Ising model on the spinel cation lattice, with J₁, J₂, J₃, J₄ and J₅′

The infinite spinel cation lattice has sites (1,1,−3), (3,−1,−1) of type A and (0,0,0), (2,2,0), (2,0,2), (0,2,2) of type B, repeated with periods (4,4,0), (4,0,4) and (0,4,4), with metric R² = x² + y² + z². Each site has a spin σ = ±1, and H = Σ J σᵢσⱼ, counting each pair once, with couplings labelled by symmetry class.

class | R² | example | pairs per site
1 | 8 | (0,0,0) to (2,2,0), B–B | 2
2 | 11 | (−3,1,1) to (0,0,0), A–B | 4
3 | 12 | (−1,3,−1) to (−3,1,1), A–A | 2/3
4 | 24 | (0,0,0) to (4,−2,2), B–B | 4
5′ | 27 | (3,3,3) to (0,0,0), A–B, Δz = ±3 | 4/3

Bound the ground-state energy per site, E₀, for (J₁, J₂, J₃, J₄, J₅′) = (−4, 2, 2, 1, −3) and (3, 1, 2, 3, 3).

With spatial averages C = ⟨σᵢσⱼ⟩, the energy per site is E = 2J₁C₁ + 4J₂C₂ + (2/3)J₃C₃ + 4J₄C₄ + (4/3)J₅′C₅′. An inequality that holds in every state of a small cluster can be averaged over all the cluster's symmetry images. That makes it a linear constraint on these moments in any configuration, periodic or not. Below, a, b, c, … are the values on a cluster's sites, in order, and brackets give the classes of their pairs. Each step adds a constraint that the last optimum violates, and minimizes E again. The steps were picked from a wider search, with the final certificate known.

For (−4, 2, 2, 1, −3), E = −8C₁ + 8C₂ + (4/3)C₃ + 4C₄ − 4C₅′. Term by term, E ≥ −76/3 at the moments (C₁, C₂, C₃, C₄, C₅′) = (1, −1, −1, −1, 1).
On the triangle a (−2,−2,0), b (0,0,0), c (2,0,2) [ab, bc in class 1; ac in 4], ⟨(a−b+c)²⟩ = 3 − 4C₁ + 2C₄ ≥ 1, as the sum is odd, so L₁ = 1 − 2C₁ + C₄ ≥ 0. It was −2 at the last optimum; now linear programming gives E ≥ −52/3 at (1, −1, −1, 1, 1).
On the triangle a (0,0,0), b (2,2,0), c (−1,−1,3) [ab in 1; ac in 2; bc in 5′], (a−b+c)² ≥ 1 gives L₂ = 1 − C₁ + C₂ − C₅′ ≥ 0. It was −2; now E ≥ −40/3 at (0, −1, −1, −1, 0).
On (0,0,0), (−3,1,1), (−2,4,2) [ab, bc in 2; ac in 4], (a+b+c)² ≥ 1 gives L₃ = 1 + 2C₂ + C₄ ≥ 0. It was −2; now E ≥ −28/3 at (1, −1, −1, 1, −1).
On (−1,3,−1), (0,0,0), (−3,1,1) [ab, bc in 2; ac in 3], (a+b+c)² ≥ 1 gives L₄ = 1 + 2C₂ + C₃ ≥ 0. It was −2, but (0, 0, −1, −1, 1) still reaches −28/3.
On (−4,2,−2), (0,0,0), (−2,4,2) [all pairs in class 4], (a+b+c)² ≥ 1 gives L₅ = 1 + 3C₄ ≥ 0. It was −2; now E ≥ −76/9 at (1/3, −1/3, −1/3, −1/3, 1/3).
On a (−4,2,−2), b (−1,3,−1), c (0,0,0), d (−3,1,1), e (−2,4,2) [ab, ad, bc, be, cd, de in 2; bd in 3; ac, ae, ce in 4], ⟨(a+b+c+d+e)²⟩ = 5 + 12C₂ + 2C₃ + 6C₄ ≥ 1, so L₆ = 2 + 6C₂ + C₃ + 3C₄ ≥ 0. It was −4/3; now E ≥ −8 at (1/3, 0, −1, −1/3, 2/3).
On a (3,3,3), b (0,0,0), c (3,−1,−1), d (5,1,1) [bc in 2; cd, da in 3; ab in 5′], one of a = b, b ≠ c, c ≠ d, d ≠ a must fail. Their failure rates obey (1 − C₅′)/2 + (1 + C₂)/2 + 2(1 + C₃)/2 ≥ 1, or L₇ = 2 + C₂ + 2C₃ − C₅′ ≥ 0. It was −2/3; now E ≥ −164/21 at (3/7, −1/7, −5/7, −1/7, 3/7).
On a (0,−2,−2), b (−1,3,−1), c (0,0,0), d (2,2,0), e (−3,1,1), f (2,0,2), g (−1,−1,3), add these lines, whose means follow the arrows:
  −(ac + cd) → −2C₁
  bd + ce + cg + fg → 4C₂
  2eg + be → 3C₃
  ad → C₄
  −(ae + dg) → −2C₅′
  ef − ag → 0, in a further class 5, with R² = 27
Over 2⁷ states the least sum is −4, so L₈ = 4 − 2C₁ + 4C₂ + 3C₃ + C₄ − 2C₅′ ≥ 0. It was −4/7; now E ≥ −23/3 at (1/2, −1/4, −1/2, 0, 1/4).
The certificate is E + 23/3 = 2L₁ + (7/2)L₂ + (7/12)L₆ + (1/4)L₈, in which no term is negative. From above, a search of periodic cells suggests σ = +1 only at (3,−1,−1), (5,1,1), (1,5,1), (0,2,2), (−2,4,2), (−2,2,4), (0,4,4), (1,1,5), (5,5,5), with periods (8,0,0), (0,8,0), (0,0,8) (24-site cell). Per cell 12 of 48, 60 of 96, 12 of 16, 48 of 96 and 12 of 32 pairs are antiparallel, which matches the optimum, so E₀ = −23/3.
Relative to the ordering energy (a uniformly random configuration’s energy minus this one’s), 23/3, the gap went 230%, 126%, 74%, 22%, 22%, 10%, 4.3%, 1.9%, 0, and dropping one constraint reopens it to 35% (L₁), 91% (L₂), 10% (L₆) or 1.9% (L₈). For general couplings the multipliers are (2J₅′ − 3J₁)/3 on L₁, (3J₂ − J₁ − J₃ − 4J₄ − J₅′)/2 on L₂, (6J₂ + 4J₅′ − 3J₁ − 12J₄)/3 on L₄, (3J₁ + 3J₂ − J₃ + 12J₄ − J₅′)/12 on L₆ and (3J₁ − 9J₂ + 3J₃ + 12J₄ − 5J₅′)/12 on L₈. Varying J₂ alone, the proof holds for 2 ≤ J₂ ≤ 7/3. Above 7/3 the structure is beaten by σ = +1 on type A and σ = −1 on type B, with moments (1, −1, 1, 1, −1).

For (3, 1, 2, 3, 3), E = 6C₁ + 4C₂ + (4/3)C₃ + 12C₄ + 4C₅′. With L₁ to L₈, E ≥ −46/3 at (−1, 0, −1, −1/3, −1).
On the sites of L₂, (a+b+c)² ≥ 1 gives L₉ = 1 + C₁ + C₂ + C₅′ ≥ 0. It was −1; now E ≥ −34/3 at (−1, 0, −1, −1/3, 0).
On (0,0,0), (2,2,0), (2,0,2) [all pairs in class 1], (a+b+c)² ≥ 1 gives L₁₀ = 1 + 3C₁ ≥ 0. It was −2; now E ≥ −10 at (−1/3, 0, −1, −1/3, −2/3).
On a (3,−1,−1), b (0,0,0), c (3,3,3), d (5,1,1) [ab in 2; cd, da in 3; bc in 5′], one of a = b, b ≠ c, c ≠ d, d ≠ a must fail. Their failure rates obey (1 − C₂)/2 + (1 + C₅′)/2 + 2(1 + C₃)/2 ≥ 1, or L₁₁ = 2 − C₂ + 2C₃ + C₅′ ≥ 0. It was −2/3; now E ≥ −202/21 at (−1/3, −1/21, −5/7, −1/3, −13/21).
On a (3,−1,−1), b (0,0,0), c (2,2,0), d (2,0,2), e (0,2,2) [bc, bd, be, cd, ce, de in 1; ab, ac, ad in 2; ae in 5′], ⟨(a+b+c+d+e)²⟩ = 5 + 12C₁ + 6C₂ + 2C₅′ ≥ 1, so L₁₂ = 2 + 6C₁ + 3C₂ + C₅′ ≥ 0. It was −16/21; now E ≥ −470/51 at (−3/17, −1/17, −11/17, −1/3, −13/17).
On (0,0,0), (5,1,1), (0,2,2) [ac in 1; ab, bc in 5], (a−b+c)² ≥ 1 gives 1 + C₁ − 2C₅ ≥ 0. On a (0,−2,−2), b (0,0,0), c (2,2,0), d (−3,1,1), e (−1,−1,3) [ab, bc in 1; bd, be in 2; de in 3; ac in 4; ae, cd in 5; ad, ce in 5′], ⟨(a+b+c+d+e)²⟩ = 5 + 4C₁ + 4C₂ + 2C₃ + 2C₄ + 4C₅′ + 4C₅ ≥ 1, so 2 + 2C₁ + 2C₂ + C₃ + C₄ + 2C₅′ + 2C₅ ≥ 0. Adding these two cancels C₅ and leaves L₁₃ = 3 + 3C₁ + 2C₂ + C₃ + C₄ + 2C₅′ ≥ 0. It was −8/51; now E ≥ −82/9 at (−1/3, 1/3, −1/3, −1/3, −1).
On a (0,−2,−2), b (−2,0,−2), c (−2,−2,0), d (0,0,0), e (2,2,0), f (−3,1,1), g (2,0,2), k (0,2,2), add:
  ab + ac + ad + bc + bd + cd + de + dg + dk + eg + ek + gk → 12C₁
  −3fk → −3C₂
  ae + ag + be + bk + cg + ck → 6C₄
  3af → 3C₅′
  bg + ce − 2ak → 0, in a further class 6″, with R² = 32
Over 2⁸ states the least sum is −6, so L₁₄ = 2 + 4C₁ − C₂ + 2C₄ + C₅′ ≥ 0. It was −4/3; now E ≥ −9 at (−1/6, −1/12, −1/2, −1/3, −3/4).
The certificate is E + 9 = (7/2)L₅ + (7/6)L₉ + (1/12)L₁₂ + (4/3)L₁₃ + (1/12)L₁₄. Take σ = −1 only at (3,3,−5), (−2,2,−4), (0,4,−4), (1,1,−3), (0,0,0), (1,5,1), (2,0,2), (0,2,2), (0,−2,6), (−2,0,6), (−1,3,7), (2,2,8), with periods (4,4,0), (4,−4,0), (0,0,16) (24-site cell). Per cell 28 of 48, 52 of 96, 12 of 16, 64 of 96 and 28 of 32 pairs are antiparallel, which matches the optimum, so E₀ = −9.
Relative to the ordering energy, 9, the gap went 70%, 26%, 11%, 6.9%, 2.4%, 1.2%, 0, and dropping one constraint reopens it to 34% (L₅), 3.0% (L₉), 1.7% (L₁₃) or 1.2% (L₁₄). Dropping just L₁₂ costs nothing. As C₅′ = −3/4 − (1/8)L₅ + (9/8)L₉ − (5/16)L₁₂ + (3/16)L₁₄, any configuration within ε of E₀ has −3/4 − (15/4)ε ≤ C₅′ ≤ −3/4 + (9/4)ε.

The searches whose results were kept took 2 s.